Chiral 4-state clock chain, with J₁, J₂ and D₁

An infinite chain has angles φ that are multiples of 90°. The energy is the sum over i of w = J₁·cos(φᵢ − φᵢ₋₁) + J₂·cos(φᵢ − φᵢ₋₂) + D₁·cos(φᵢ − φᵢ₋₁ − 90°). Bound the least energy per site, E₀, over all sequences, for (J₁, J₂, D₁) = (1, −3, 2), (4, 1, −3) and (3, 1, 1).

Only the turns φᵢ − φᵢ₋₁ matter. Write each as a digit, in units of 90°. A sequence is a walk v → v′ on 4 states, the last symbol, and w(x) is the cost of appending x. For any function u, u(v′) − u(v) telescopes, so E₀ ≥ min [w + u(v′) − u(v)] over all steps. Any cycle's mean cost is an upper bound, and the best u reaches the minimum mean cycle.

For (1, −3, 2), no step is cheaper than appending 3 to 1, so E₀ ≥ −3 − 2 = −5. Let fₖ(v) = min [w + fₖ₋₁(v′)], with f₀ = 0, be the least cost of k steps from v.

v | w(0) | w(1) | w(2) | w(3) | f₁ | f₂ | f₃ | f₄
0 | −2 | 2 | 2 | −2 | −2 | −4 | −8 | −11
1 | 1 | 5 | −1 | −5 | −5 | −6 | −11 | −14
2 | 4 | 2 | −4 | −2 | −4 | −8 | −12 | −16
3 | 1 | −1 | −1 | 1 | −1 | −6 | −9 | −13

Cutting the walk into free pieces of k steps gives E₀ ≥ min fₖ/k = −5, −4, −4, −4. Karp's algorithm finds the cycle (2), which gives E₀ ≤ −4, leaving gaps of 11%, 0, 0, 0. Gaps are relative to the full range of the energy per site, from the minimum to the maximum mean cycle, 9. Take u = min [fₖ + 4k] over k = 0 to 4. Then no excess Δ = w + u(v′) − u(v) + 4 is negative:

v | u | Δ(0) | Δ(1) | Δ(2) | Δ(3)
0 | 0 | 2 | 5 | 6 | 2
1 | −1 | 6 | 9 | 4 | 0
2 | 0 | 8 | 5 | 0 | 2
3 | 0 | 5 | 2 | 3 | 5

Δ vanishes along 2 → 2, which repeats (2), so E₀ = J₂ − J₁ = −4. No other cycle ties. A cheapest fault, …(2) 32 (2)…, pays 2 on 2 → 3 and 3 on 3 → 2, or 5 in all. Now vary D₁ alone. As E₀ is concave, certificates at the crossings and limits (not shown) prove the whole table.

a ground state | E₀ | range
(1) | 3 + D₁ | D₁ ≤ −7
(2) | −4 | −7 ≤ D₁ ≤ 7
(3) | 3 − D₁ | D₁ ≥ 7

For (4, 1, −3), no step is cheaper than appending 2 to 0, so E₀ ≥ −4 − 1 = −5.

v | w(0) | w(1) | w(2) | w(3) | f₁ | f₂ | f₃ | f₄
0 | 5 | −3 | −5 | 3 | −5 | −8 | −12 | −16
1 | 4 | −4 | −4 | 4 | −4 | −8 | −12 | −16
2 | 3 | −3 | −3 | 3 | −3 | −7 | −11 | −15
3 | 4 | −2 | −4 | 2 | −4 | −7 | −11 | −15

So E₀ ≥ min fₖ/k = −5, −4, −4, −4. Karp's algorithm finds the cycle (1), which gives E₀ ≤ −4, leaving gaps of 11%, 0, 0, 0. Gaps are relative to the full range, 9. Take u = min [fₖ + 4k] over k = 0 to 4. Then no excess Δ = w + u(v′) − u(v) + 4 is negative:

v | u | Δ(0) | Δ(1) | Δ(2) | Δ(3)
0 | −1 | 9 | 2 | 0 | 8
1 | 0 | 7 | 0 | 0 | 8
2 | 0 | 6 | 1 | 1 | 7
3 | 0 | 7 | 2 | 0 | 6

Δ vanishes along 1 → 1, which repeats (1), so E₀ = D₁ − J₂ = −4. No other cycle ties. A cheapest fault, …(1) 21 (1)…, pays 1 on 2 → 1. Now vary D₁ alone.

a ground state | E₀ | range
(1) | D₁ − 1 | D₁ ≤ −2
(2) | −3 | −2 ≤ D₁ ≤ 2
(3) | −1 − D₁ | D₁ ≥ 2

For (3, 1, 1), no step is cheaper than appending 2 to 0, so E₀ ≥ −3 − 1 = −4.

v | w(0) | w(1) | w(2) | w(3) | f₁ | f₂ | f₃ | f₄
0 | 4 | 1 | −4 | −1 | −4 | −6 | −8 | −10
1 | 3 | 0 | −3 | 0 | −3 | −5 | −7 | −9
2 | 2 | 1 | −2 | −1 | −2 | −4 | −6 | −8
3 | 3 | 2 | −3 | −2 | −3 | −5 | −7 | −9

So E₀ ≥ min fₖ/k = −4, −3, −8/3, −5/2. Karp's algorithm finds the cycle (2), which gives E₀ ≤ −2, leaving gaps of 33%, 17%, 11%, 8.3%. Gaps are relative to the full range, 6. Take u = min [fₖ + 2k] over k = 0 to 4. Then no excess Δ = w + u(v′) − u(v) + 2 is negative:

v | u | Δ(0) | Δ(1) | Δ(2) | Δ(3)
0 | −2 | 6 | 4 | 0 | 2
1 | −1 | 4 | 2 | 0 | 2
2 | 0 | 2 | 2 | 0 | 0
3 | −1 | 4 | 4 | 0 | 0

Δ vanishes along 2 → 2, which repeats (2), so E₀ = J₂ − J₁ = −2. Other cycles, such as (3) and (23), have no excess either. In all, 4 steps on 2 states lie on such cycles. The largest eigenvalue of their adjacency matrix is 2, whose logarithm, 0.693, is the residual entropy per site. Now vary D₁ alone.

a ground state | E₀ | range
(1) | D₁ − 1 | D₁ ≤ −1
(2) | −2 | −1 ≤ D₁ ≤ 1
(3) | −1 − D₁ | D₁ ≥ 1